Stability against breakup of charges (+2, +1, −1, −1) of masses (10, 10, 10, 1)

Four point charges move in continuous three-dimensional space, with H = Σ pᵢ²/2mᵢ + Σᵢ<ⱼ qᵢqⱼ/rᵢⱼ and ħ = 1. Particles 1 to 4 have charges +2, +1, −1, −1 and masses 10, 10, 10, 1. E is the bottom of the spectrum, at zero total momentum. Labels such as 13 name groups of particles. Is there a bound state, and by how much?

All bounds are rounded outwards (lower ones down, upper ones up), with T and the required −V rounded up. Percentages come from the printed numbers and, except the first trial function's, are rounded down.

By the HVZ theorem the continuum starts at the lowest breakup into two fragments. A trial energy proves binding only against lower bounds on those. A fragment with no attraction counts as 0, and a pair with attraction −g/r and ν = 1/mᵢ + 1/mⱼ has −g²/(2ν). Triples are bounded below by a verified local energy (Barta) or by their pairs. Upper bounds come from Gaussians or from their own breakups. Rounded outwards:
13: g = 2, ν = 0.2, energy −10
14: g = 2, ν = 1.1, energy [−1.8182, −1.8181]
23: g = 1, ν = 0.2, energy −2.5
24: g = 1, ν = 1.1, energy [−0.4546, −0.4545]
123: [−10.0128, −10.0000], not shown to be below its pair 13
124: [−1.8209, −1.8181], not shown to be below its pair 14
134: [−10.5023, −10.4838], at least 4.8% below its pair 13
234: [−2.5041, −2.5000], not shown to be below its pair 23

The breakups are:
fragments | their charges | energy
134 + 2 | 0, +1 | [−10.5023, −10.4838]
13 + 24 | +1, 0 | [−10.4546, −10.4545]
123 + 4 | +2, −1 | [−10.0128, −10.0000]
14 + 23 | +1, 0 | [−4.3182, −4.3181]
234 + 1 | −1, +2 | [−2.5041, −2.5000]
124 + 3 | +2, −1 | [−1.8209, −1.8181]
12 + 34 | +3, −2 | 0
The lowest is 134 + 2.

A first trial function is exp(−Σ aᵢⱼrᵢⱼ²), with a₁₃ = 28, a₁₄ = 0.26, a₂₃ = 0.048, a₂₄ = 0.012 and the rest zero. Its kinetic energy is (3/2)Σaν ≈ (3/2)(28 × 0.2 + 0.26 × 1.1 + 0.048 × 0.2 + 0.012 × 1.1) ≈ 8.86. Each ⟨1/r⟩ is √(8/(πΩ)), where Ω is the pair's resistance in a network of conductances aᵢⱼ: Ω₁₂ = 16.84, Ω₁₃ = 0.03570, Ω₁₄ = 3.709, Ω₂₃ = 16.82, Ω₂₄ = 19.06, Ω₃₄ = 3.742. The potential energy is 2 × 0.3889 − 2 × 8.446 − 2 × 0.8286 − 0.3891 − 0.3655 + 0.8249 ≈ −17.70. The total, about −8.84, is 16% short of −10.5023.

Sums of such Gaussians, with every aᵢⱼ locally optimized as a random search adds terms, under a growing cap on their widths, give in ball arithmetic the upper bounds U. Margins are relative, and rounded down.
Gaussians | U | margin below −10.5023 | below −10.4838 (no proof) | seconds
1 | −8.89 | −15.4% | −15.3% | 0.07
3 | −10.34 | −1.55% | −1.38% | 0.2
8 | −10.46 | −0.403% | −0.228% | 0.6
20 | −10.4825 | −0.189% | −0.0125% | 1.3
60 | −10.5224 | 0.191% | 0.368% | 2.6
200 | −10.5237 | 0.203% | 0.380% | 12

U first passes −10.5023 with 60 Gaussians. The system is bound, by at least 0.0214. A separate splitting of H into triples gives E ≥ −10.609, so the binding energy is at most 0.126.

In the last trial state (⟨1/r⟩ is rounded so as to raise the energy, and ⟨r⟩ is uncertified):
pairs | qᵢqⱼ | ⟨1/r⟩ | ⟨r⟩ | ⟨r⟩ of the pair alone
12 | +2 | 0.37998 | 3.00 | –
13 | −2 | 9.9928 | 0.150 | 0.150
14 | −2 | 0.78361 | 2.01 | 0.825
23 | −1 | 0.38006 | 3.00 | 0.300
24 | −1 | 0.64782 | 2.40 | 1.65
34 | +1 | 0.77321 | 2.01 | –
Its potential energy is thus V ≤ −21.047, and its kinetic energy is found to be T ≤ 50.094/m₁ + 0.29280/m₂ + 49.999/m₃ + 0.48534/m₄. For other masses the same state, best dilated, gives E ≤ −V²/(4T). That proves binding if it's below each breakup whose fragments don't have opposite charges, since a 1/r tail binds any that do. For a fragment of three or more, lighter particles keep the lower bound, and ones f times as heavy at worst multiply it by f. For example:
change | T | E ≤ | those breakups ≥ | verdict
m₁ × 0.97 | 10.679 | −10.370 | −10.503 (134 + 2) | undecided
m₁ × 1.03 | 10.379 | −10.670 | −10.818 (134 + 2) | undecided
m₃ × 0.97 | 10.679 | −10.370 | −10.503 (134 + 2) | undecided
m₃ × 1.03 | 10.379 | −10.670 | −10.818 (134 + 2) | undecided
m₄ × 0.97 | 10.539 | −10.508 | −10.503 (134 + 2) | bound
m₄ × 1.03 | 10.510 | −10.537 | −10.818 (134 + 2) | undecided
At the original masses it's enough that −V ≥ 21.027 > √(4 × 10.524 × 10.5023). The repulsions add up to at most 1.534 and can only raise thresholds, so they could all be 1.3% stronger.

Suppose that only one level of the trial state's symmetry lay below ρ = −10.5023, which isn't proved. With the state's variance of 2.35 and ρ − U ≥ 0.0214, Temple's inequality would give E ≥ −10.523798 − 2.35/0.0214 ≥ −121, no better than −10.609. A further calculation, which weights the residual by the inverse kinetic energy (Lehmann and Goerisch), would give −10.5506. Without the hypothesis, this shows only that some level lies between that value and ρ.